Two-electron density-matrix bounds for H₂NB with B–N at 2 Å, (6e, 6o)

The model geometry is planar C2v, with these bond lengths in Å: B–N 1.38; each N–H 1.02. Angle: H1–N–H2 115°. From there B–N is set to 2 Å, the pieces moving rigidly. H is the Coulomb Hamiltonian of 6 electrons in the 6 natural orbitals of a ¹A₁ CASSCF/cc-pVDZ solution, with 4 inner orbitals (3 a₁, 1 b₂) kept full. This finite model is defined by its integrals in double precision, and its lower bounds say nothing about the continuum.

Orbitals (C2v labels; main atomic weights):
1 (a₁): σ(B–N); N 2p 48%, B 2s 25%
2 (b₁): π(B–N); N 2p 84%, B 2p 14%
3 (a₁): on B; B 2s 69%, B 2p 20%
4 (b₂): B 2p
5 (b₁): π*(B–N); B 2p 72%, N 2p 16%, non-valence 12%
6 (a₁): σ*(B–N); B 2p 62%, N 2p 20%

The determinant Φ with occupations |222000⟩ lies at −80.1257 hartree. E is H's lowest singlet eigenvalue, in millihartree (mEh) from there, and −E will be called the correlation energy. How closely does each positivity condition bound E, and what does it forbid?

Energy bounds are rounded outwards (lower ones down, upper ones up). The gaps and percentages that follow come from the printed numbers, and are rounded down where marked ≥.

⟨H⟩ is linear in the one- and two-electron density matrices (the moments), so its minimum under conditions that every state obeys is a lower bound, here certified in interval arithmetic. The minimizing moments are called the optimum. With annihilators a, occupations n = a†a and their total N, ⟨B†B⟩ ≥ 0 for any linear combination B of monomials aa (D), a†a† (Q) or a†a (G). For aaa (T1) or a†aa (T2), the three-electron terms cancel in ⟨B†B + BB†⟩ ≥ 0. The moments are spin-invariant, and obey the sum rules ⟨X(N − 6)⟩ = ⟨XS_z⟩ = 0 for X = 1 or a†a. So the 6 electrons form 6 singlet and 9 triplet pairs, as do the 6 holes. The 135 distinct moments fill blocks of these sizes.
operators | A₁ | A₂ | B₁ | B₂
D, Q, spin 0 | 10 | 2 | 6 | 3
D, Q, spin 1 | 4 | 2 | 6 | 3
G, spin 0 | 14 | 4 | 12 | 6
G, spin 1 | 14 | 4 | 12 | 6
T1, spin 1/2 | 23 | 12 | 22 | 13
T1, spin 3/2 | 4 | 6 | 6 | 4
T2, spin 1/2 | 72 | 36 | 68 | 40
T2, spin 3/2 | 27 | 18 | 28 | 17

H couples Φ by V = 91 mEh to a function with occupations |220200⟩ that lies Δ = 424 above it, so those two alone reach about Δ/2 − √(V² + Δ²/4) = −19. Full CI (56 ¹A₁ functions) gives a state Ψ with the leading weights |222000⟩ 0.903, |220200⟩ 0.035, |112011⟩ 0.015, |202020⟩ 0.015, |022002⟩ 0.0081, |211011⟩ 0.0068 and occupations 1.956, 1.942, 1.901, 0.083, 0.063, 0.054. Ψ proves E ≤ −90.740 and is numerically exact, so a lower bound's gap to that is its own slack. Among cheaper upper bounds, CISD (20 functions) gives −83.1, CISDT (36 functions) gives −86.6 and CISDTQ (52 functions) gives −90.52.

In the ladder, Pauli caps each spin orbital at one electron. An eigenvalue is the least value of a condition's mean square over B with coefficients of norm 1, and the last column has those below −10⁻⁵ of the next two conditions, at each optimum.
conditions | E ≥ | gap | gap over −E | seconds | eigenvalues
D | −2225 | 2134.26 | 2352% | 0.05 | Q −2.0, G −6.0
D+Pauli | −1858 | 1767.26 | 1948% | 0.05 | Q −1.0, G −4.0
DQ | −356 | 265.26 | 292% | 0.07 | G −1.1, T1 −0.39
DG | −110.74 | 20.0 | 22% | 0.1 | Q −0.046, T1 −0.033
DQG | −98.95 | 8.21 | 9.0% | 0.1 | T1 −0.013, T2 −0.018
DQG+T1 | −94.23 | 3.49 | 3.8% | 0.2 | T2 −0.0028
DQG+T2 | −91.332 | 0.592 | 0.65% | 0.6 | –
DQG+T1+T2 | −91.332 | 0.592 | 0.65% | 0.7 | –

D alone lets orbital 3 [on B] hold 2.99 electrons, and Pauli closes 17% of the D gap.

The D+Pauli optimum violates Q, for example on orbitals 1 [σ(B–N)] and 3 [on B]. Take B₁ = a†₁↑a†₁↓ and B₂ = a†₃↑a†₃↓.
rounded mean of | Ψ | D+Pauli
B₁†B₁ = (1−n₁↑)(1−n₁↓) = 1 − n₁↑ − n₁↓ + n₁↑n₁↓ | 0.010 | −0.031
B₂†B₂ = (1−n₃↑)(1−n₃↓) = 1 − n₃↑ − n₃↓ + n₃↑n₃↓ | 0.042 | −0.171
B₁†B₂ = a₁↓a₁↑a†₃↑a†₃↓ = a†₃↑a†₃↓a₁↓a₁↑ | 0.008 | −0.683
The last column's −0.171 for B₂ is already impossible, and the cross term makes it worse. For B = B₁ + B₂, ⟨B†B⟩ = −0.031 − 0.171 − 2×0.683 = −1.568, against 0.068 in Ψ. In all, Q closes 85% of the D+Pauli gap. Imposing this 2×2 block alone gives E ≥ −1644, or 14% of the gain from Q. All of Q on these 2 orbitals gives E ≥ −1525, or 22% of that gain.

The DQ optimum violates G, for example on orbitals 2 [π(B–N)] and 4 [B 2p]. For B = a†₂↑a₄↓, B†B = (1−n₂↑)n₄↓ = n₄↓ − n₂↑n₄↓ has the mean 0.001 in Ψ, but −0.189 in that optimum. In all, G closes 97% of the DQ gap. Imposing this inequality alone gives E ≥ −353, or 1.2% of the gain from G. All of G on these 2 orbitals gives E ≥ −353, or 1.2% of that gain.

The DG optimum violates Q, for example on orbitals 2 [π(B–N)] and 5 [π*(B–N)]. Take B₁ = a†₅↑a†₅↓ and B₂ = a†₂↑a†₂↓.
rounded mean of | Ψ | DG
B₁†B₁ = (1−n₅↑)(1−n₅↓) = 1 − n₅↑ − n₅↓ + n₅↑n₅↓ | 0.957 | 0.951
B₂†B₂ = (1−n₂↑)(1−n₂↓) = 1 − n₂↑ − n₂↓ + n₂↑n₂↓ | 0.017 | 0.002
B₁†B₂ = a₅↓a₅↑a†₂↑a†₂↓ = a†₂↑a†₂↓a₅↓a₅↑ | −0.122 | −0.139
In the last column the cross term's size exceeds the Cauchy–Schwarz limit √(0.951×0.002) = 0.044. For B = B₁ + 5B₂, ⟨B†B⟩ = 0.951 + 25×0.002 − 10×0.139 = −0.389, against 0.162 in Ψ. In all, Q closes 59% of the DG gap. Imposing this 2×2 block alone gives E ≥ −110.34, or 3.4% of the gain from Q. All of Q on these 2 orbitals gives E ≥ −110.03, or 6.0% of that gain.

The DQG optimum violates T1, for example on orbitals 1 [σ(B–N)], 3 [on B] and 6 [σ*(B–N)]. For B = a₆↑a₃↑a₁↑ (braces are anticommutators), {B†, B} = n₁↑n₃↑n₆↑ + (1−n₁↑)(1−n₃↑)(1−n₆↑) = 1 − n₁↑ − n₃↑ − n₆↑ + n₁↑n₃↑ + n₁↑n₆↑ + n₃↑n₆↑ has the mean 0.001 in Ψ, but −0.004 in that optimum. In all, T1 closes 57% of the DQG gap. Imposing this inequality alone gives E ≥ −98.89, or 1.3% of the gain from T1. All of T1 on these 3 orbitals gives E ≥ −98.64, or 6.6% of that gain.

The DQG optimum violates T2, for example on orbitals 2 [π(B–N)], 3 [on B], 4 [B 2p], 5 [π*(B–N)] and 6 [σ*(B–N)]. Take B₁ = a†₅↓a₆↑a₄↑ and B₂ = a†₂↓a₄↑a₃↑.
rounded mean of | Ψ | DQG
{B₁†, B₁} = n₄↑(1−n₅↓)n₆↑ + (1−n₄↑)n₅↓(1−n₆↑) = n₅↓ − n₄↑n₅↓ + n₄↑n₆↑ − n₅↓n₆↑ | 0.022 | 0.024
{B₂†, B₂} = (1−n₂↓)n₃↑n₄↑ + n₂↓(1−n₃↑)(1−n₄↑) | 0.008 | 0.000
{B₁†, B₂} = −[n₄↑ + (1−n₄↑)]a†₂↓a†₆↑a₅↓a₃↑ = −a†₂↓a†₆↑a₅↓a₃↑ | −0.008 | −0.012
In the last column B₂ has a mean square of about zero, which by Cauchy–Schwarz leaves no room for such a cross term. For B = B₁ + 2B₂, ⟨B†B + BB†⟩ = 0.024 + 4×0.000 − 4×0.012 = −0.024, against 0.022 in Ψ. In all, T2 closes 93% of the DQG gap. Imposing this 2×2 block alone gives E ≥ −98.79, or 2.1% of the gain from T2. All of T2 on these 5 orbitals gives E ≥ −97.30, or 22% of that gain.

The DQG+T1 optimum violates T2, for example on orbitals 1 [σ(B–N)], 2 [π(B–N)], 3 [on B], 5 [π*(B–N)] and 6 [σ*(B–N)]. Take B₁ = a†₅↓a₆↑a₂↑, B₂ = a†₆↓a₆↑a₃↑ and B₃ = a†₆↓a₆↑a₁↑.
rounded mean of | Ψ | DQG+T1
{B₁†, B₁} = n₂↑(1−n₅↓)n₆↑ + (1−n₂↑)n₅↓(1−n₆↑) = n₅↓ − n₂↑n₅↓ + n₂↑n₆↑ − n₅↓n₆↑ | 0.0298 | 0.0322
{B₂†, B₂} = n₃↑n₆↑(1−n₆↓) + (1−n₃↑)(1−n₆↑)n₆↓ | 0.0083 | 0.0082
{B₃†, B₃} = n₁↑n₆↑(1−n₆↓) + (1−n₁↑)(1−n₆↑)n₆↓ | 0.0050 | 0.0059
{B₁†, B₂} = −[n₆↑ + (1−n₆↑)]a†₂↑a†₆↓a₅↓a₃↑ = −a†₂↑a†₆↓a₅↓a₃↑ | −0.0019 | −0.0030
{B₁†, B₃} = −[n₆↑ + (1−n₆↑)]a†₂↑a†₆↓a₅↓a₁↑ = −a†₂↑a†₆↓a₅↓a₁↑ | 0.0059 | 0.0074
{B₂†, B₃} = [n₆↑(1−n₆↓) − (1−n₆↑)n₆↓]a†₃↑a₁↑ = (n₆↑ − n₆↓)a†₃↑a₁↑ | 0.0049 | 0.0060
For B = B₁ + 2B₂ − 3B₃, the last column gives ⟨B†B + BB†⟩ = 0.0322 + 4×0.0082 + 9×0.0059 − 4×0.0030 − 6×0.0074 − 12×0.0060 = −0.0103, against 0.0062 in Ψ. In all, T2 closes 83% of the DQG+T1 gap. Imposing this 3×3 block alone gives E ≥ −94.12, or 3.8% of the gain from T2. All of T2 on these 5 orbitals gives E ≥ −93.20, or 36% of that gain.

The optima's moments, here and above, are uncertified. In this selection, n with no arrow counts both spins, and S is an orbital's spin.
rounded mean of | Ψ | DQG+T1+T2 | DQG+T1 | DQG | DQ
n₁ | 1.956 | 1.955 | 1.952 | 1.948 | 1.419
n₂ | 1.942 | 1.941 | 1.933 | 1.928 | 1.330
n₃ | 1.901 | 1.900 | 1.894 | 1.880 | 1.204
n₄ | 0.083 | 0.084 | 0.089 | 0.109 | 0.875
n₅ | 0.063 | 0.064 | 0.070 | 0.074 | 0.670
n₆ | 0.054 | 0.056 | 0.062 | 0.061 | 0.502
a†₄↑a†₄↓a₃↓a₃↑ | −0.186 | −0.187 | −0.192 | −0.206 | −0.078
a†₅↑a†₅↓a₂↓a₂↑ | −0.122 | −0.123 | −0.127 | −0.130 | −0.065
a†₆↑a†₆↓a₁↓a₁↑ | −0.092 | −0.093 | −0.099 | −0.108 | −0.181
S₂·S₅ | −0.015 | −0.015 | −0.016 | −0.012 | −0.147
S₁·S₆ | −0.010 | −0.010 | −0.010 | −0.008 | −0.008

So −91.332 ≤ E ≤ −90.740. CISD provably holds at least 83.1/98.95 ≥ 83.9% of the correlation energy by DQG, and 83.1/91.332 ≥ 90.9% by DQG+T1+T2.